Levels of a sum of two powers in two dimensions, bounded by its classical partition function

In the continuum in two dimensions, H = −∇² + V(r) (ħ = 1, mass ½), with V(r) = r² + 0.2√r. Bound the lowest level E for |m| = 0, 1, 2, 3, 7, 8 and 10, from integrals of the Boltzmann factor e^(−tV). Errors, in brackets, are relative to the kinetic energy.

Bounds are rounded outwards (lower ones down, upper ones up). Errors come from the printed numbers.

Dividing out r^|m| makes each of these levels a ground state in D = 2 + 2|m| dimensions. There the classical partition function is Z = cJ/t^(D/2), with J = ∫r^(D−1) e^(−tV) dr and c = 2^(1−D)/Γ(D/2). Golden–Thompson gives e^(−tE) ≤ Z for every t (Symanzik's bound). One can instead bound the kinetic energy by the density's entropy (log-Sobolev), and then use Gibbs' variational principle. That raises the bound to E ≥ (D ln(e/2) − ln Z)/t, which is exact for an oscillator. For comparison, Hardy's inequality gives E ≥ min[V + 0.25(D − 2)²/r²]. From above, ψ = e^(−tV/2) has the energy ⟨V⟩ + 0.25t²⟨V′²⟩, where V′ = 0.1/√r + 2r. Integrals are enclosed in interval arithmetic, and errors are measured from the middle of a validated node count's interval.

For m = 0, D = 2, c = 1/2 and 2.180720 < E < 2.180721, with a kinetic energy near 1.02.
- Symanzik, at t = 1.3: J ≈ 0.3090 and ln Z ≈ −2.130, so E ≥ 1.63 (54%).
- Log-Sobolev, at t = 0.98: J ≈ 0.4273113, so tE is at least about 0.613706 + 1.523187, and E ≥ 2.18050 (0.022%).
- The trial state, at t = 0.98: ⟨V⟩ ≈ 1.15513 and ⟨V′²⟩ ≈ 4.279578, so E ≤ 2.1827 (0.19%).

The log-Sobolev bound in the other sectors:
|m| | c | t | J | ln Z | lower
1 | 1/8 | 0.986 | 0.41136635 | −2.9395148 | 4.226091 (0.0043%)
2 | 1/64 | 0.99 | 0.80081096 | −4.3508624 | 6.254524 (0.0017%)
3 | 1/768 | 0.991 | 2.3657660 | −5.7465249 | 8.275829 (0.00084%)
7 | 1/165150720 | 0.995 | 1884.4746 | −11.3408644 | 16.332170 (0.00015%)
8 | 1/5284823040 | 0.9953 | 14953.3969 | −12.73301148 | 18.3425723 (0.00011%)
10 | 1/7610145177600 | 0.996 | 1323376.45 | −15.52071818 | 22.3609239 (0.000066%)

The other two lower bounds, the trial state's upper bound, and the true level with its uncertified kinetic energy:
|m| | Hardy | Symanzik | trial state | E between | ⟨T⟩
1 | 2.19 (100%) | 3.15 (53%) | 4.22660 (0.021%) | 4.2261776 and 4.2261777 | 2.03
2 | 4.23 (67%) | 4.64 (53%) | 6.25478 (0.0068%) | 6.2545741 and 6.2545742 | 3.03
3 | 6.26 (50%) | 6.13 (53%) | 8.27599 (0.0032%) | 8.2758627 and 8.2758628 | 4.03
7 | 14.32 (25%) | 12.07 (53%) | 16.332221 (0.00048%) | 16.3321821 and 16.3321822 | 8.04
8 | 16.33 (22%) | 13.55 (53%) | 18.342615 (0.00036%) | 18.34258201 and 18.34258202 | 9.04
10 | 20.3 (19%) | 16.5 (53%) | 22.360955 (0.00022%) | 22.3609311 and 22.3609312 | 11.0

Hardy beats Symanzik for |m| = 3, 7, 8 and 10, but never beats log-Sobolev here.